Necessary and sufficient conditions for the finite-range well (1 − r)³ to bind

In the continuum in three dimensions, H = −∇² − g v(r) (ħ = 1, mass ½), with v(r) = (1 − r)³ for r < 1 and v = 0 beyond. For angular momenta ℓ = 0, 1, 2, 3, 4, 7 and 12, bound the coupling at which the first bound state appears.

Bounds and their coefficients are rounded outwards (lower bounds down, sufficient couplings up). The table of lower bounds and the errors come from the printed numbers.

With t = ln r and λ = ℓ + ½, a sector binds exactly when some w(t), which stands for √r times the radial function, has ∫(w′² + λ²w²) dt < g∫q w² dt, where q = r²v. Hölder's inequality and the sharp Sobolev inequality on the line then require g^p I(p) ≥ C(2λ)^(2p−1), with I(p) = ∫q^p dt and C = p^p Γ(p)²/((p − 1)^(p−1) Γ(2p)) (Glaser–Martin–Grosse–Thirring). p = 1 is Bargmann's condition.

I(1) = ∫₀¹ [r − 3r² + 3r³ − r⁴] dr = 1/2 − 1 + 3/4 − 1/5 = 1/20 = 0.05, so g ≥ 40λ
I(5/4) ≈ 0.0190835, so g ≥ 61.211λ^(6/5)
I(3/2) ≈ 0.00745921, so g ≥ 66.893λ^(4/3)
I(2) = ∫₀¹ [r³ − 6r⁴ + 15r⁵ − 20r⁶ + 15r⁷ − 6r⁸ + r⁹] dr = 1/4 − 6/5 + 5/2 − 20/7 + 15/8 − 2/3 + 1/10 = 1/840 ≈ 0.00119048, so g ≥ 66.932λ^(3/2)
I(3) = ∫₀¹ [r⁵ − 9r⁶ + 36r⁷ − 84r⁸ + 126r⁹ − 126r¹⁰ + 84r¹¹ − 36r¹² + 9r¹³ − r¹⁴] dr = 1/6 − 9/7 + 9/2 − 28/3 + 63/5 − 126/11 + 7 − 36/13 + 9/14 − 1/15 = 1/30030 ≈ 0.00003330003, so g ≥ 60.019λ^(5/3)
I(4) = ∫₀¹ [r⁷ − 12r⁸ + 66r⁹ − 220r¹⁰ + 495r¹¹ − 792r¹² + 924r¹³ − 792r¹⁴ + 495r¹⁵ − 220r¹⁶ + 66r¹⁷ − 12r¹⁸ + r¹⁹] dr = 1/8 − 4/3 + 33/5 − 20 + 165/4 − 792/13 + 66 − 264/5 + 495/16 − 220/17 + 11/3 − 12/19 + 1/20 = 1/1007760 ≈ 9.92300×10⁻⁷, so g ≥ 54.366λ^(7/4)
I(6) = 1/1037918700 ≈ 9.63467×10⁻¹⁰, so g ≥ 47.474λ^(11/6)
p → ∞ is Hardy's bound. q peaks at r ≈ 0.400, where dq/dr = −r(5r − 2)(r − 1)² vanishes, and q ≤ 0.03456 gives g ≥ 28.935λ².

The resulting lower bounds on g are:
ℓ | p = 1 | 5/4 | 3/2 | 2 | 3 | 4 | 6 | ∞
0 | 20.0 | 26.64 | 26.54 | 23.6 | 18.9 | 16.1 | 13.3 | 7.23
1 | 60.0 | 99.5 | 114.8 | 122.9 | 117.9 | 110 | 99.8 | 65.1
2 | 100 | 183 | 226 | 264 | 276.3 | 270.2 | 254 | 180
3 | 140 | 275 | 355 | 438 | 484.2 | 486.9 | 471 | 354
4 | 180 | 372 | 496 | 638 | 736 | 755.8 | 748 | 585
7 | 300 | 686 | 982 | 1374 | 1724 | 1847 | 1908.6 | 1627
12 | 500 | 1268 | 1940 | 2958 | 4040 | 4517 | 4869 | 4521

As v never rises, the s wave also needs √g ∫√v dr ≥ π/2 (Calogero–Cohn), and ∫√v dr ≈ 0.400000 gives g ≥ 15.4. Martin's s-wave condition is g² ∫v dr ∫r²v dr ≥ 1. Here ∫v dr = 1 − 3/2 + 1 − 1/4 = 1/4 = 0.25 and ∫r²v dr = 1/3 − 3/4 + 3/5 − 1/6 = 1/60 ≈ 0.0166667, so g ≥ 15.4.

Any trial w gives a sufficient coupling, the left side's integral over the right's. Calogero's has a kink at r = R, and the Sobolev optimizers are smooth.
ℓ = 0: √min(r/R, R/r) with R = 0.34 gives 1/0.032445, or 30.9. √sech(ln(r/0.31)) gives (3π/8)/0.0428735, or 27.48.
ℓ = 1: min(r/R, R/r)^(3/2) with R = 0.37 gives 3/0.018255, or 165. sech(3 ln(r/0.34)/2) gives 4/0.0319765, or 125.10.
ℓ = 2: min(r/R, R/r)^(5/2) with R = 0.38 gives 5/0.012396, or 404. sech²(5 ln(r/0.35)/4) gives 8/0.0285523, or 280.2.
ℓ = 3: min(r/R, R/r)^(7/2) with R = 0.39 gives 7/0.0092844, or 754. sech³(7 ln(r/0.36)/6) gives (64/5)/0.0259492, or 493.3.
ℓ = 4: min(r/R, R/r)^(9/2) with R = 0.39 gives 9/0.0073874, or 1219. sech³(3 ln(r/0.37)/2) gives (576/35)/0.0215971, or 762.1.
ℓ = 7: min(r/R, R/r)^(15/2) with R = 0.39 gives 15/0.0045396, or 3305. sech⁵(3 ln(r/0.38)/2) gives (2560/77)/0.0173378, or 1917.6.
ℓ = 12: min(r/R, R/r)^(25/2) with R = 0.39 gives 25/0.0027481, or 9098. sech⁸(25 ln(r/0.39)/16) gives (163840/2431)/0.0134727, or 5002.5.

A validated node count gives the true thresholds, and relative errors are measured from the middle of its interval. The table has them for the better upper bound and for the best finite p above. Its last columns share out the latter's loss, unless that is negligible, between the two inequalities, in the true state (uncertified).
ℓ | between | upper bound's error | p | its error | Hölder's share | Sobolev's
0 | 27.256 and 27.257 | 0.82% | 5/4 | 2.3% | 74% | 26%
1 | 124.654 and 124.655 | 0.36% | 2 | 1.4% | 80% | 20%
2 | 279.11 and 279.12 | 0.39% | 3 | 1.0% | 75% | 25%
3 | 490.91 and 490.92 | 0.49% | 4 | 0.82% | 67% | 33%
4 | 760.27 and 760.28 | 0.24% | 4 | 0.59% | 72% | 28%
7 | 1914.73 and 1914.74 | 0.15% | 6 | 0.32% | 67% | 33%
12 | 4995.42 and 4995.43 | 0.14% | 6 | 2.5% | 54% | 46%